The size of the ground state of a shifted logarithmic potential, from energies alone

In the continuum in three dimensions, H = −∇² + V(r) (ħ = 1, mass ½), with V(r) = 0.5 ln(1 + r). Without its wavefunction, bound the ground state's kinetic energy ⟨T⟩, ⟨r²⟩, ⟨1/r⟩, the probability P of r < 2.5, and the polarizability α, defined by the second-order shift −½αF² under a potential Fz. Each gap is relative to the middle of its interval.

Bounds are rounded outwards (lower ones down, upper ones up), and the least transition energy Δ is rounded down. Gaps and other percentages come from the printed numbers.

Validated node counts give 0.8712658 < E < 0.8712659 for the ground state, and put the lowest p level above 1.097412. So every dipole transition costs at least Δ = 0.226146. The Thomas–Reiche–Kuhn sum Σ(Eₙ − E)|⟨n|z|0⟩|² = 1 then gives ⟨r²⟩ ≤ 3/Δ ≤ 13.266 and ⟨T⟩ ≥ 3Δ/4 ≥ 0.16960 (Bertlmann–Martin).

For any f, the ground-state energy E(δ) of H + δf is concave in δ, with slope ⟨f⟩ at 0. So ⟨f⟩ lies between (E(δ) − E)/δ and (E − E(−δ))/δ, which need only lower bounds on E(±δ) and the upper bound on E. A numerical wavefunction was used to choose the size of δ, but any δ gives valid bounds.

For f = T, which changes the mass:
δ | E(δ) above | lower | E(−δ) above | upper | gap
0.1 | 0.88874 | 0.174 | 0.85216 | 0.192 | 9.8%
0.02 | 0.8748820 | 0.1808 | 0.8675849 | 0.1841 | 1.8%
0.004 | 0.8719941 | 0.18205 | 0.8705349 | 0.18275 | 0.38%

For f = r², H − δf is unbounded below, which gives no upper bound:
δ | E(δ) above | lower
0.002 | 0.895447 | 12.09
0.0004 | 0.8763428 | 12.69
0.00008 | 0.8722926 | 12.833

For f = 1/r:
δ | E(δ) above | lower | E(−δ) above | upper | gap
0.05 | 0.891627 | 0.407 | 0.850329 | 0.419 | 2.9%
0.01 | 0.8753836 | 0.4117 | 0.8671250 | 0.4141 | 0.58%
0.002 | 0.8720912 | 0.41265 | 0.8704395 | 0.41320 | 0.13%

For P, f is 1 inside r = 2.5 and 0 outside:
δ | E(δ) above | lower | E(−δ) above | upper | gap
0.05 | 0.888305 | 0.340 | 0.852647 | 0.373 | 9.3%
0.01 | 0.8747988 | 0.3532 | 0.8676697 | 0.3597 | 1.8%
0.002 | 0.8719774 | 0.3557 | 0.8705516 | 0.3572 | 0.42%

From ⟨T⟩ ≤ 0.18275, Heisenberg's inequality gives ⟨r²⟩ ≥ 2.25/⟨T⟩ ≥ 12.311, and its Coulomb version gives ⟨1/r⟩ ≤ √⟨T⟩ ≤ 0.42750. The first is exact for a Gaussian and the second for an exponential. At the uncertified true values, ⟨T⟩ ≈ 0.18241, ⟨r²⟩ ≈ 12.871 and ⟨1/r⟩ ≈ 0.41292, these two inequalities miss by 4.2% and 3.4%, while the sum rule misses ⟨r²⟩ by 3.1% and ⟨T⟩ by 7.0%.

Altogether 12.833 ≤ ⟨r²⟩ ≤ 13.266. Since α = 2Σ|⟨n|z|0⟩|²/(Eₙ − E), Cauchy–Schwarz with the sum rule gives α ≥ ⟨r²⟩²/4.5 ≥ 36.5 (Kirkwood), and replacing each denominator by Δ gives α ≤ 2⟨r²⟩/(3Δ) ≤ 39.2.

The same steps for other parameters, each with its own small δ:
- V = 2 ln(1 + r) has Δ = 0.76134 and 0.5710 ≤ ⟨T⟩ ≤ 0.6069, so 3.707 ≤ ⟨r²⟩ ≤ 3.941, which miss the uncertified 3.8460 by 3.6% and 2.5%. Concavity gives ⟨r²⟩ ≥ 3.836, so 3.26 ≤ α ≤ 3.46.
- V = 10 ln(1 + r) has Δ = 2.8865 and 2.164 ≤ ⟨T⟩ ≤ 2.269, so 0.9916 ≤ ⟨r²⟩ ≤ 1.04, which miss the uncertified 1.0208 by 2.9% and 1.9%. Concavity gives ⟨r²⟩ ≥ 1.019, so 0.230 ≤ α ≤ 0.241.
- V = 50 ln(1 + r) has Δ = 10.135 and 7.601 ≤ ⟨T⟩ ≤ 7.877, so 0.2856 ≤ ⟨r²⟩ ≤ 0.2961, which miss the uncertified 0.29208 by 2.2% and 1.4%. Concavity gives ⟨r²⟩ ≥ 0.2911, so 0.0188 ≤ α ≤ 0.0195.